Weighted cluster bounds for the pair-hopping model on the distorted diamond chain at n = 4/9

Spin-½ electrons move on an infinite one-dimensional lattice with sites A, B and C in each cell. Each cell's bonds, with the far end's cell offset in brackets, are of two types:
  α (strong sides): A–B, C–A(1), with t = 1, W = 1
  β (weak sides): A–C, B–A(1), with t = 0.5, W = 0.25
Coordination numbers are 4 for A, and 2 for B and C.

  H = Σ_bonds [−t T_ij − W P_ij],

with T_ij = Σ_σ (c†_iσ c_jσ + h.c.), n_i = n_i↑ + n_i↓ and P_ij = c†_i↑ c†_i↓ c_j↓ c_j↑ + h.c. There are n = 4/9 electrons per site, or 4/3 per cell, and e is the ground-state energy per site. How well do clusters of 2 to 7 sites bound e from below?

Bounds are rounded outwards (lower ones down, upper ones up), and levels are rounded down unless marked “about”. Unless stated otherwise, gaps and percentages come from the printed numbers.

Single bonds. Sharing each site's terms equally among its bonds writes H − μ Σ n_i, with μ = −3.5, as a sum of two-site operators h.
  α, 2 per cell (1 = A, 2 = B): h = −T_12 − P_12 + 0.875 n_1 + 1.75 n_2. Its covalent and two ionic singlets form [[2.625, −√2, −√2], [−√2, 1.75, −1], [−√2, −1, 3.5]]. With N = 0 to 4 electrons the lowest levels are 0, 1.3125 − 0.0625√305 ≥ 0.2209, −0.0678, 3.9375 − 0.0625√305 ≥ 2.8459 and 5.25.
  β, 2 per cell (1 = A, 2 = C): h = −0.5 T_12 − 0.25 P_12 + 0.875 n_1 + 1.75 n_2. Its covalent and two ionic singlets form [[2.625, −0.5√2, −0.5√2], [−0.5√2, 1.75, −0.25], [−0.5√2, −0.25, 3.5]]. The levels are 0, 1.3125 − 0.0625√113 ≥ 0.6481, 1.2091, 3.9375 − 0.0625√113 ≥ 3.2731 and 5.25.
A cell has ⟨Σ n_i⟩ = 4/3, so e ≥ [2 × (−0.0678) + 2 × (0) − 3.5 × 4/3]/3 ≥ −1.6008.

Upper bounds come from trial states. Uncorrelated sites, filled at random, have energy 0. A BCS state (on-site pair amplitudes up to 0.12) gives e ≤ −0.8778. Matrix-product states of bond dimension 16, 40 and 100 give e ≤ −0.8996, −0.9028 and −0.9032. A gap is the distance from a lower bound to −0.9032, relative to the energy 0.9032 gained over the uncorrelated sites.

Anderson's clusters. Averaging a ground state over the lattice's symmetries keeps its energy and gives equivalent terms equal means. The equivalent sites are B ~ C. So if a cluster operator h has the same total coefficient, for each type of term, as one cell of H − μ Σ n_i, then 3e − (4/3)μ = ⟨h⟩, which is at least the lowest level λ of h over all sectors of particle number and Sᶻ. Each bound has its own best μ, and a cluster's means refer to a mixture of the lowest states of h with the right density. The table gives the lower bound on e when each total is shared equally, and when the shares are optimized. Sites are named by position, so B1 is site B of cell 1.
row | sites | shape | bonds | largest sector | equal weights | optimized | gap | seconds
(a) | A0 B0 C0 | path | 1α 1β | 9 | −1.2191 | −1.1125 | 23% | <0.1
(b) | A0 B0 A1 | path | 1α 1β | 9 | −1.1904 | −1.0866 | 20% | <0.1
(c) | A0 B0 C0 A1 | 4-ring | 2α 2β | 36 | −1.0691 | −1.0691 | 18% | <0.1
(d) | A0 B0 C0 A1 B1 | 4-ring, one dangling site | 3α 2β | 100 | −1.0214 | −0.9938 | 10% | 0.2
(e) | C0 A1 B1 C1 A2 B2 | 4-ring, two dangling sites | 4α 2β | 400 | −0.9737 | −0.9609 | 6.4% | 0.2
(f) | A0 B0 C0 A1 B1 C1 | 4-ring, two dangling sites | 3α 3β | 400 | −1.0534 | −0.9641 | 6.7% | 0.5
(g) | A0 B0 C0 A1 B1 C1 A2 | two 4-rings | 4α 4β | 1225 | −0.9701 | −0.9432 | 4.4% | 1
With equal weights (f) loses to some smaller cluster. Optimized, (e) with 6 sites beats every equal-weight row.

Number the sites as listed, from 1. Row (a) has bonds α 12, β 13. Its optimized weights, at μ = −2.5, round to
  h = −2 T_12 − T_13 − 2 P_12 − 0.5 P_13 + 2.5 n_1 + 3.6 n_2 + 1.4 n_3.
With 0, 1, 2, … electrons the lowest levels are about 0.000, 0.34, −0.006, 1.83, 3.49, 9.78, 15.00. The proved minimum gives e ≥ [−0.0060 − 2.5 × 4/3]/3 ≥ −1.1132. A separate certificate, not shown, has less rounded coefficients, and its own minimum over all particle numbers gives −1.1125.

Row (d) has bonds α 12 34 45, β 13 24. Its optimized weights, at μ = −1.34, round to
  h = −0.24 T_12 − 1.06 T_34 − 0.7 T_45 − 0.62 T_13 − 0.38 T_24 − 0.15 P_12 − 1.4 P_34 − 0.45 P_45 − 0.3 P_13 − 0.2 P_24 + 0.09 n_1 + 1.25 n_4 + 0.2 n_2 + 1.96 n_3 + 0.52 n_5.
The levels are about 0.00, −0.47, −1.194, −1.14, −1.198, −0.81, −0.51, 0.63, 1.49, 5.13, 8.04. The proved minimum gives e ≥ [−1.1979 − 1.34 × 4/3]/3 ≥ −0.9949. A separate certificate with less rounded coefficients gives −0.9938.

Row (e) has bonds α 12 23 45 56, β 24 35. Its optimized weights, at μ = −1.46, round to
  h = −0.88(T_12 + T_56)/2 − 1.12(T_23 + T_45)/2 − (T_24 + T_35)/2 − 0.51(P_12 + P_56)/2 − 1.49(P_23 + P_45)/2 − 0.5(P_24 + P_35)/2 + 1.46(n_2 + n_5)/2 + 0.77(n_1 + n_6)/2 + 2.15(n_3 + n_4)/2.
The levels are about 0.00, −0.34, −0.935, −0.88, −0.938, −0.43, 0.03, 0.96, 1.64, 3.20, 4.38, 6.73, 8.76. The proved minimum gives e ≥ [−0.9385 − 1.46 × 4/3]/3 ≥ −0.9618. A separate certificate with less rounded coefficients gives −0.9609.

Row (g) has bonds α 12 34 45 67, β 13 24 46 57. In its certificate, at μ = −1.7, h is the sum over rows of the coefficient times the average of the operators.
operators | equal share | mean at equal shares (uncertified) | optimized coefficient, rounded
T_ij on α bonds, total −2:
  T_12, T_67 | 1/2 | 0.86 | −0.03
  T_34, T_45 | 1/2 | 0.95 | −1.97
T_ij on β bonds, total −1:
  T_13, T_57 | 1/2 | 0.61 | −0.61
  T_24, T_46 | 1/2 | 0.65 | −0.39
P_ij on α bonds, total −2:
  P_12, P_67 | 1/2 | 0.20 | 0.01
  P_34, P_45 | 1/2 | 0.21 | −2.01
P_ij on β bonds, total −0.5:
  P_13, P_57 | 1/2 | 0.12 | −0.37
  P_24, P_46 | 1/2 | 0.13 | −0.13
n_i on A, total 1.7:
  n_1, n_7 | 2/3 | 0.53 | 0.15
  n_4 | 1/3 | 0.84 | 1.55
n_i on B and C, total 3.4:
  n_2, n_6 | 1/2 | 0.37 | 0.04
  n_3, n_5 | 1/2 | 0.33 | 3.36
The levels are about 0.00, −0.18, −0.564, −0.558, −0.563, −0.534, −0.51, −0.48, −0.45, −0.18, 0.01, 1.84, 3.50, 7.16, 10.20. The proved minimum gives e ≥ [−0.5638 − 1.7 × 4/3]/3 ≥ −0.9435. A separate certificate with less rounded coefficients gives −0.9432. Equal weights let ⟨n_4⟩ exceed ⟨n_1⟩ by 0.31, and the optimum brings both to about 0.67.

Reweighting (g) gains 0.0269, or 40% of its gap at equal weights. By the unrounded bounds of separate runs, reweighting only n_i gives 40% of that gain, only T_ij gives 3% and only P_ij gives 1%. Reweighting all but n_i gives 4%, all but T_ij gives 61% and all but P_ij gives 68%.

The gap 0.0400 of (g) splits among the terms of H by the difference of their uncertified means:
term | coefficient per site | mean in the bound | in the best trial state | part of the gap
T_ij on α bonds | −2/3 | 0.881 | 0.868 | 0.009
T_ij on β bonds | −1/3 | 0.638 | 0.560 | 0.026
P_ij on α bonds | −2/3 | 0.186 | 0.183 | 0.002
P_ij on β bonds | −1/6 | 0.117 | 0.097 | 0.003

Result: −0.9432 ≤ e ≤ −0.9032, a gap of 4.4%. The lower bound comes from the separate certificate for row (g). The best mean-field energy found, −0.8778, is too high by 0.0254 to 0.0654.